Replacing the long-range repulsion in uracil by a short-range lower bound

The molecule is C₄H₄N₂O₂, with the SMILES O=C1C=CNC(=O)N1. Its eight heavy atoms, numbered in that order, have one π orbital each, and the eight bonds are 1–2–…–7, 2–8 and 6–8. The Hamiltonian is H = −t Σ hᵢⱼ + Σ εᵢnᵢ + U Σ nᵢ↑nᵢ↓ + Σ Vᵢⱼ(nᵢ − zᵢ)(nⱼ − zⱼ), where hᵢⱼ = Σσ (c†ᵢσ cⱼσ + h.c.) hops along a bond. Here t = 2.4 eV and U = 11.26 eV. The site energy εᵢ is −4 eV on oxygens 1 and 7, −10 eV on nitrogens 5 and 8, and 0 elsewhere. The core charge zᵢ is 2 on atoms 5 and 8, and 1 elsewhere. The geometry is idealized as flat, with bonds of 1.4 Å, regular rings and radial bonds from the rings. The last sum has each pair of atoms once. At r Å apart, Vᵢⱼ is Ohno's form U/√(1 + (Ur/14.4)²) rounded to 0.01 eV, which at the shortest distances gives 7.59 eV at 1.40 Å, 5.25 eV at 2.425 Å and 4.68 eV at 2.80 Å.

E₀ is the lowest energy of this finite Pariser–Parr–Pople model with 10 π electrons. How much of the repulsion can a short-range model keep, while staying below it as an operator?

Bounds are rounded outwards (lower ones down, upper ones up), and the uniform repulsion W is rounded down. Errors come from the printed numbers.

Up to one-body terms the repulsion is ½Σᵢⱼ Vᵢⱼnᵢnⱼ, with Vᵢᵢ = U. Its rows are:
atom 1: 11.26, 7.59, 5.25, 3.67, 3.28, 3.67, 2.87, 5.25
atom 2: 7.59, 11.26, 7.59, 5.25, 4.68, 5.25, 3.67, 7.59
atom 3: 5.25, 7.59, 11.26, 7.59, 5.25, 4.68, 3.28, 5.25
atom 4: 3.67, 5.25, 7.59, 11.26, 7.59, 5.25, 3.67, 4.68
atom 5: 3.28, 4.68, 5.25, 7.59, 11.26, 7.59, 5.25, 5.25
atom 6: 3.67, 5.25, 4.68, 5.25, 7.59, 11.26, 7.59, 7.59
atom 7: 2.87, 3.67, 3.28, 3.67, 5.25, 7.59, 11.26, 5.25
atom 8: 5.25, 7.59, 5.25, 4.68, 5.25, 7.59, 5.25, 11.26

Put xᵢ = nᵢ − ρᵢ, with ρ = (1.57, 0.81, 1.03, 1.04, 1.53, 0.87, 1.63, 1.52) rounded from the density of H's numerical ground state, so that Σxᵢ = 0; all eigenvalues below are on such neutral vectors. If V − W is positive semidefinite on them, dropping ½x·(V − W)x can only lower the energy. This is Onsager's argument, and it leaves the repulsion W and a one-body potential. The simpler model's ground state, tried in the full H, also gives an upper bound. A uniform on-site W can be as large as V's least eigenvalue, 1.814 eV, whose charge pattern is (0.09, −0.47, 0.36, −0.36, 0.36, −0.47, 0.09, 0.39). With W = 1.81 eV, the dropped term's mean in H's numerical ground state is spread over V's eigenvectors as follows.

eigenvalue v | ⟨x²⟩ along it | ½(v − 1.81)⟨x²⟩
1.814 | 0.7411 | 0.001
2.503 | 0.6045 | 0.209
2.955 | 0.5579 | 0.319
4.987 | 0.3442 | 0.547
5.614 | 0.3479 | 0.662
10.184 | 0.1506 | 0.631
12.920 | 0.1259 | 0.699

A small semidefinite program then chooses, for each of three ranges, a W that is positive semidefinite on neutral vectors and makes that mean nearly least, and V − W ⪰ 0 is checked exactly after rounding. The table has each entry where some W isn't 0.

atom or pair | V | W on-site | W up to one bond | W up to two bonds
1 | 11.26 | 5.56 | 6.01 | 8.41
2 | 11.26 | 0.59 | 4.06 | 6.35
3 | 11.26 | 2.97 | 4.16 | 6.66
4 | 11.26 | 1.16 | 5.42 | 5.97
5 | 11.26 | 2.79 | 4.64 | 6.72
6 | 11.26 | 0.61 | 3.81 | 6.37
7 | 11.26 | 5.48 | 5.86 | 8.35
8 | 11.26 | 3.16 | 4.53 | 7.03
1–2 | 7.59 | 0 | 1.77 | 3.93
2–3 | 7.59 | 0 | 1.10 | 2.89
2–8 | 7.59 | 0 | 1.33 | 3.04
3–4 | 7.59 | 0 | 1.57 | 2.66
4–5 | 7.59 | 0 | 1.85 | 2.69
5–6 | 7.59 | 0 | 1.10 | 2.93
6–7 | 7.59 | 0 | 1.58 | 3.91
6–8 | 7.59 | 0 | 1.29 | 3.05
1–3 | 5.25 | 0 | 0 | 1.97
1–8 | 5.25 | 0 | 0 | 1.85
2–4 | 5.25 | 0 | 0 | 0.19
2–6 | 5.25 | 0 | 0 | 0.36
3–5 | 5.25 | 0 | 0 | 0.69
3–8 | 5.25 | 0 | 0 | 0.94
4–6 | 5.25 | 0 | 0 | 0.21
5–7 | 5.25 | 0 | 0 | 1.97
5–8 | 5.25 | 0 | 0 | 0.95
7–8 | 5.25 | 0 | 0 | 1.84

Each interacting model's energy is certified by Cholesky factorization in every spin sector, in about 2.3 s. The best determinant found gives −43.095 eV, which is 0.688 eV above the last row's upper bound. Errors are measured from that bound, as shares of this correlation energy.

W | largest eigenvalue of V − W | dropped term's mean in H's state | Σ⟨nᵢ↑nᵢ↓⟩ in the simpler model | E₀ ≥ | E₀ ≤ | lower bound's error
none (Hartree) | 12.92 | 5.668 | 3.21 | −50.339 | −42.402 | 953%
uniform on-site | 11.11 | 3.068 | 3.12 | −47.227 | −43.278 | 501%
on-site | 10.05 | 2.124 | 3.14 | −46.183 | −43.419 | 349%
up to one bond | 6.12 | 0.879 | 3.10 | −44.721 | −43.713 | 136%
up to two bonds | 1.04 | 0.152 | 3.09 | −43.939 | −43.779 | 23%
all of V | 0.00 | 0.000 | 3.09 | −43.784 | −43.783 | –

Cutting V off in the fluctuations x, while keeping the one-body potential, isn't safe. Taking U alone or U and the bonds' Vᵢⱼ as W leaves least eigenvalues of −9.45 and −10.19 eV in V − W, and gives energies of about −35.276 and −46.680 eV, the first of which is above E₀.